Exactly solvable pieces for the mixed-spin (1, 1/2) Heisenberg model on the triangle-decorated Shastry–Sutherland lattice, J = (1/2, 1/4, 1/2, 1, 1/4)

Spins 1 (A and B sites) and 1/2 (C sites) sit on the infinite Shastry–Sutherland lattice with an extra site joined to both ends of every bond. Its 2D cell has 14 sites (A1 to A4, B1 to B8, C1, C2), and A2(0,1) is A2 shifted by (0,1) cells. Each cell's 30 bonds form five symmetry classes:
class 1, J₁ = 1/2: A1–A2, A1–A2(0,1), A1–A3, A1–A3(−1,0), A2–A4, A2–A4(−1,0), A3–A4, A3–A4(0,1) (original bonds, making a connected net)
class 2, J₂ = 1/4: A1–B2, A1–B3, A2–B1, A2–B5, A3–B7, A3–B8, A4–B4(1,0), A4–B6 (making three-site paths)
class 3, J₃ = 1/2: A1–B5, A1–B8, A2–B3(0,−1), A2–B4, A3–B2(1,0), A3–B6(0,1), A4–B1, A4–B7 (making three-site paths)
class 4, J₄ = 1: A1–A4(−1,1), A2–A3 (original bonds, making dimers)
class 5, J₅ = 1/4: A1–C2, A2–C1, A3–C1, A4–C2(1,−1) (making three-site paths)
H = Σ J Sᵢ·Sⱼ counts each bond once, with ħ = 1. Bound the ground-state energy per site, e.

Decimal bounds are rounded outwards (lower ones down, upper ones up). Gaps and percentages come from the printed numbers.

Let cₖ be the mean of ⟨S·S⟩ over class k. The classes have 4/7, 4/7, 4/7, 1/7 and 2/7 bonds per site, so e = (2/7)c₁ + (1/7)c₂ + (2/7)c₃ + (1/7)c₄ + (1/14)c₅. An operator inequality on a small piece, averaged over its symmetry copies, constrains c₁, c₂, c₃, c₄ and c₅ in any state. Minimizing e under such constraints gives a lower bound. A piece's sites are numbered as listed, and a sum of spins shares its letter with its quantum number.

Single bonds allow −2 ≤ c₁, c₂, c₃, c₄ ≤ 1 for spins 1 and 1 and −1 ≤ c₅ ≤ 1/2 for spins 1/2 and 1, so e ≥ −25/14, with the optimum c = (−2, −2, −2, −2, −1).

Stars.
(a) On the six-arm star {A1, C2, B2, B3, B5, B8, A4(−1,1)}, K = S₂+…+S₇ and T = S₁+K give S₁·K = (1/2)T(T+1) − (1/2)K(K+1) − 1, with minimum −13/2 at (K, T) = (11/2, 9/2) (next −11/2 at (9/2, 7/2), then −9/2 at (7/2, 5/2)). Its bonds 1–3, 1–4 (class 2), 1–5, 1–6 (class 3), 1–7 (class 4) and 1–2 (class 5) give 2c₂ + 2c₃ + c₄ + c₅ ≥ −13/2, which the last optimum's −11 violates.
(b) On the seven-arm star {A1, A2, A3, B5, B8, A2(0,1), A3(−1,0), A4(−1,1)}, K = S₂+…+S₈ and T = S₁+K give S₁·K = (1/2)T(T+1) − (1/2)K(K+1) − 1, with minimum −8 at (K, T) = (7, 6) (next −7 at (6, 5), then −6 at (5, 4)). Its bonds 1–2, 1–3, 1–6, 1–7 (class 1), 1–4, 1–5 (class 3) and 1–8 (class 4) give 4c₁ + 2c₃ + c₄ ≥ −8, which the last optimum's −14 violates.
By (a) and (b), e = (1/14)(2c₂ + 2c₃ + c₄ + c₅) + (1/14)(4c₁ + 2c₃ + c₄) ≥ −13/28 − 4/7 = −29/28, now at c = (−1, −1, −1, −2, −1/2).

Simplices.
(c) On the triangle {A1, A2, A3}, T = S₁+S₂+S₃ gives S₁·S₂ + S₁·S₃ + S₂·S₃ = (1/2)T(T+1) − 3, with minimum −3 at T = 0 (next −2 at 1, then 0 at 2). Its bonds 1–2, 1–3 (class 1) and 2–3 (class 4) give 2c₁ + c₄ ≥ −3, which the last optimum's −4 violates.
(d) The triangle {A1, A2, B5} has the levels of (c). Its bonds 1–2 (class 1), 2–3 (class 2) and 1–3 (class 3) give c₁ + c₂ + c₃ ≥ −3, which the last optimum's −3 just meets.
The new optimum also rests on a piece of an earlier kind.
(e) On the four-arm star {A1, C2, B5, B8, A4(−1,1)}, K = S₂+S₃+S₄+S₅ and T = S₁+K give S₁·K = (1/2)T(T+1) − (1/2)K(K+1) − 1, with minimum −9/2 at (K, T) = (7/2, 5/2) (next −7/2 at (5/2, 3/2), then −5/2 at (3/2, 1/2)). Its bonds 1–3, 1–4 (class 3), 1–5 (class 4) and 1–2 (class 5) give 2c₃ + c₄ + c₅ ≥ −9/2, which the last optimum's −9/2 just meets.
By (e), (c) and (d), e = (1/14)(2c₃ + c₄ + c₅) + (1/14)(2c₁ + c₄) + (1/7)(c₁ + c₂ + c₃) ≥ −9/28 − 3/14 − 3/7 = −27/28, now at c = (−1, −1/2, −3/2, −1, −1/2).

Complete multipartite pieces.
(f) On the braced square {A1, A4(−1,1), C2, A2(0,1)}, K = S₃+S₄ and T = S₁+S₂+K give S₁·S₂ + S₁·K + S₂·K = (1/2)T(T+1) − (1/2)K(K+1) − 2, with minimum −7/2 at (K, T) = (3/2, 1/2) (next −2 at (1/2, 1/2) and (3/2, 3/2), then −1/2 at (1/2, 3/2)). Its bonds 1–4, 2–4 (class 1), 1–2 (class 4) and 1–3, 2–3 (class 5) give 2c₁ + c₄ + 2c₅ ≥ −7/2, which the last optimum's −4 violates.
The new optimum also rests on a piece of an earlier kind.
(g) On the three-arm star {A1, B5, B8, A4(−1,1)}, K = S₂+S₃+S₄ and T = S₁+K give S₁·K = (1/2)T(T+1) − (1/2)K(K+1) − 1, with minimum −4 at (K, T) = (3, 2) (next −3 at (2, 1), then −2 at (1, 0)). Its bonds 1–2, 1–3 (class 3) and 1–4 (class 4) give 2c₃ + c₄ ≥ −4, which the last optimum's −4 just meets.
By (g), (c), (d) and (f), e = (1/14)(2c₃ + c₄) + (1/28)(2c₁ + c₄) + (1/7)(c₁ + c₂ + c₃) + (1/28)(2c₁ + c₄ + 2c₅) ≥ −2/7 − 3/28 − 3/7 − 1/8 = −53/56, now at c = (−3/4, −1, −5/4, −3/2, −1/4).

Pieces with weighted inner bonds.
(h) On the 5-site piece {A1, B8, A4(−1,1), A2, B5}, K = S₄+S₅, L = S₂+S₃+K and T = S₁+L give 2S₁·L + S₄·S₅ = T(T+1) − L(L+1) + (1/2)K(K+1) − 4, with minimum −9 at (K, L, T) = (1, 3, 2) and (2, 4, 3) (next −8 at (0, 2, 1)). Its bonds 1–4 (class 1), 4–5 (class 2), 1–2, 1–5 (class 3) and 1–3 (class 4), counted with their weights, give 2c₁ + c₂ + 4c₃ + 2c₄ ≥ −9, which the last optimum's −21/2 violates.
(i) On the 5-site piece {A1, B5, B8, C2, A4(−1,1)}, K = S₄+S₅, L = S₂+S₃+K and T = S₁+L give 3S₁·L + 2S₄·S₅ = (3/2)T(T+1) − (3/2)L(L+1) + K(K+1) − 23/4, with minimum −25/2 at (K, L, T) = (1/2, 5/2, 3/2) and (3/2, 7/2, 5/2) (next −19/2 at (1/2, 3/2, 1/2) and (3/2, 5/2, 3/2)). Its bonds 1–2, 1–3 (class 3), 1–5 (class 4) and 1–4, 4–5 (class 5), counted with their weights, give 6c₃ + 3c₄ + 5c₅ ≥ −25/2, which the last optimum's −53/4 violates.
(j) On the 5-site piece {A1, A4(−1,1), C2, A2(0,1), A3(−1,0)}, K = S₁+S₂, L = S₃+S₄+S₅ and T = K+L give 2K·L + 7S₁·S₂ = T(T+1) − L(L+1) + (5/2)K(K+1) − 14, with minimum −14 at (K, L, T) = (0, 1/2, 1/2), (0, 3/2, 3/2), (0, 5/2, 5/2) and (1, 5/2, 3/2) (next −12 at (1, 3/2, 1/2)). Its bonds 1–4, 1–5, 2–4, 2–5 (class 1), 1–2 (class 4) and 1–3, 2–3 (class 5), counted with their weights, give 8c₁ + 7c₄ + 4c₅ ≥ −14, which the last optimum's −35/2 violates.
(k) On the bow tie {A1, A2, B5, C2, A4(−1,1)}, K = S₂+S₃, L = S₄+S₅, M = K+L and T = S₁+M give 6S₁·M + 4S₄·S₅ + 3S₂·S₃ = 3T(T+1) − 3M(M+1) + 2L(L+1) + (3/2)K(K+1) − 35/2, with minimum −22 at (K, L, M, T) = (1, 1/2, 3/2, 1/2), (1, 3/2, 5/2, 3/2), (2, 1/2, 5/2, 3/2) and (2, 3/2, 7/2, 5/2) (next −19 at (0, 3/2, 3/2, 1/2)). Its bonds 1–2 (class 1), 2–3 (class 2), 1–3 (class 3), 1–5 (class 4) and 1–4, 4–5 (class 5), counted with their weights, give 6c₁ + 3c₂ + 6c₃ + 6c₄ + 10c₅ ≥ −22, which the last optimum's −53/2 violates.
(l) On the four-triangle windmill {A1, A2, B5, A3, B8, B2, A3(−1,0), B3, A2(0,1)}, K = S₂+S₃, L = S₄+S₅, M = S₆+S₇, N = S₈+S₉, P = K+L+M+N and T = S₁+P give 2S₁·P + 2S₈·S₉ + 2S₆·S₇ + S₄·S₅ + S₂·S₃ = T(T+1) − P(P+1) + N(N+1) + M(M+1) + (1/2)L(L+1) + (1/2)K(K+1) − 14, with minimum −16 at (K, L, M, N, P, T) = (1, 1, 0, 0, 2, 1), (1, 1, 0, 1, 3, 2), (1, 1, 1, 1, 4, 3), (1, 2, 0, 0, 3, 2) and others (next −15). Its four class-1, four class-2 and four class-3 bonds, counted with their weights, give 8c₁ + 6c₂ + 8c₃ ≥ −16, which the last optimum's −22 violates.
By (h), (i), (j), (k) and (l), e = (45/1498)(2c₁ + c₂ + 4c₃ + 2c₄) + (1/642)(6c₃ + 3c₄ + 5c₅) + (13/1498)(8c₁ + 7c₄ + 4c₅) + (13/4494)(6c₁ + 3c₂ + 6c₃ + 6c₄ + 10c₅) + (13/749)(8c₁ + 6c₂ + 8c₃) ≥ −405/1498 − 25/1284 − 13/107 − 143/2247 − 208/749 = −2255/2996, now at c = (−73/214, −70/107, −125/107, −160/107, −43/214).

Trial states give upper bounds.
Point the spins in a plane, with A1 at 0°, A2 at 105°, A3 at 255°, A4 at 0°, B1 at 210°, B2 at 105°, B3 at 105°, B4 at 255°, B5 at 210°, B6 at 255°, B7 at 150°, B8 at 150°, C1 at 0°, C2 at 255°, and turn them by 0° and 150° per cell along the two axes. Then c₁ = cos 105°, c₂ = cos 105°, c₃ = cos 150°, c₄ = cos 150° and c₅ = (1/2)cos 105°, so e ≤ −0.4913.
Put A3, A4, B3, B4, B5 and B8 down and A1, A2, B1, B2, B6, B7, C1 and C2 up in every cell. Then 4 of 8, 4 of 8, 8 of 8, 2 of 2 and 2 of 4 bonds are antiparallel, so c = (0, 0, −1, −1, 0) and e ≤ −3/7 < −0.4285.
On each antiparallel bond of class 3 or 4, with i up and j down, now apply exp(−2iθ SˣᵢSʸⱼ), and write s = sin θ, u = cos θ. These gates commute, and a partner of spin S shortens a site's mean spin by u^(2S). Summing 2S over a site's partners gives m = 6 (A1, A2, A3, A4), 2 (B1, B2, B3, B4, B5, B6, B7, B8) and 0 (C1, C2). With g = uᵐ⁻¹, a gated bond's ⟨S·S⟩ is multiplied by gᵢgⱼ + s(gᵢ + gⱼ), and any other's by u^(2S) for each partner that its ends don't share:
  c₁ = 0
  c₂ = 0
  c₃ = −u⁶ − su − su⁵
  c₄ = −u¹⁰ − 2su⁵
  c₅ = 0
At s = 0.23, c ≈ (0, 0, −1.2742, −1.1636, 0) and e ≤ −0.5302.
Or isolate the two-arm stars {A1, B5, B8}, {A2, B4, B3(0,−1)}, {A3, B2(1,0), B6(0,1)} and {A4, B1, B7}, repeated in every cell, and leave the other two spins unpolarized. Rotation-averaged ground states make all other bonds vanish. On {A1, B5, B8}, K = S₂+S₃ and T = S₁+K give (1/2)S₁·K = (1/4)T(T+1) − (1/4)K(K+1) − 1/2, with minimum −3/2 at (K, T) = (2, 1). So e ≤ (−4 × 3/2)/14 = −3/7 < −0.4285.

Each row keeps the pieces above it, except in the last column. Gaps run from the exact fractions above to the −0.5302 of the gated state, relative to its magnitude.
pieces added | inequalities kept for these pieces (the strongest for each left side) | e ≥ | gap | e ≥ from these and single bonds
single bonds | 10 | −1.7858 | 237% | −1.7858
stars | 78 | −1.0358 | 95% | −1.0358
simplices | 3 | −0.9643 | 82% | −1.0715
complete multipartite pieces | 5 | −0.9465 | 79% | −1.3572
pieces with weighted inner bonds | 504 | −0.7527 | 42% | −0.7527
The last column also rests on:
  c₄ + 2c₅ ≥ −2, from equal weights on the triangle {C2, A1, A4(−1,1)}
  c₁ + c₂ + c₃ + c₄ ≥ −6, from equal weights on the square {A1, A2, A3, B5} (opposite corners first)
  4c₁ ≥ −6, from equal weights on the square {A1, A4, A2, A3} (opposite corners first)
  for simplices, e = (1/7)c₃ + (1/28)c₄ + (1/14)(2c₁ + c₄) + (1/28)(c₄ + 2c₅) + (1/7)(c₁ + c₂ + c₃) ≥ −2/7 − 1/14 − 3/14 − 1/14 − 3/7 = −15/14
  for complete multipartite pieces, e = (1/28)c₂ + (5/28)c₃ + (3/28)(c₁ + c₂ + c₃ + c₄) + (3/112)(4c₁) + (1/28)(2c₁ + c₄ + 2c₅) ≥ −1/14 − 5/14 − 9/14 − 9/56 − 1/8 = −19/14
Of the inequalities kept in all rows together, 575 aren't printed above, as no bound in the table needs them.

So −0.7527 ≤ e ≤ −0.5302. The gated state leaves slack 1.5760 in (h), 1.3640 in (i), 5.8548 in (j), 7.3732 in (k) and 5.8064 in (l). Multiplied by 45/1498, 1/642, 13/1498, 13/4494 and 13/749, that is 21%, 1%, 23%, 10% and 45% of the gap of 0.2225. With e ≤ −0.5302, single bonds and the lettered inequalities force −1.874 ≤ c₁ ≤ 0.770; c₃ ≤ 0.631.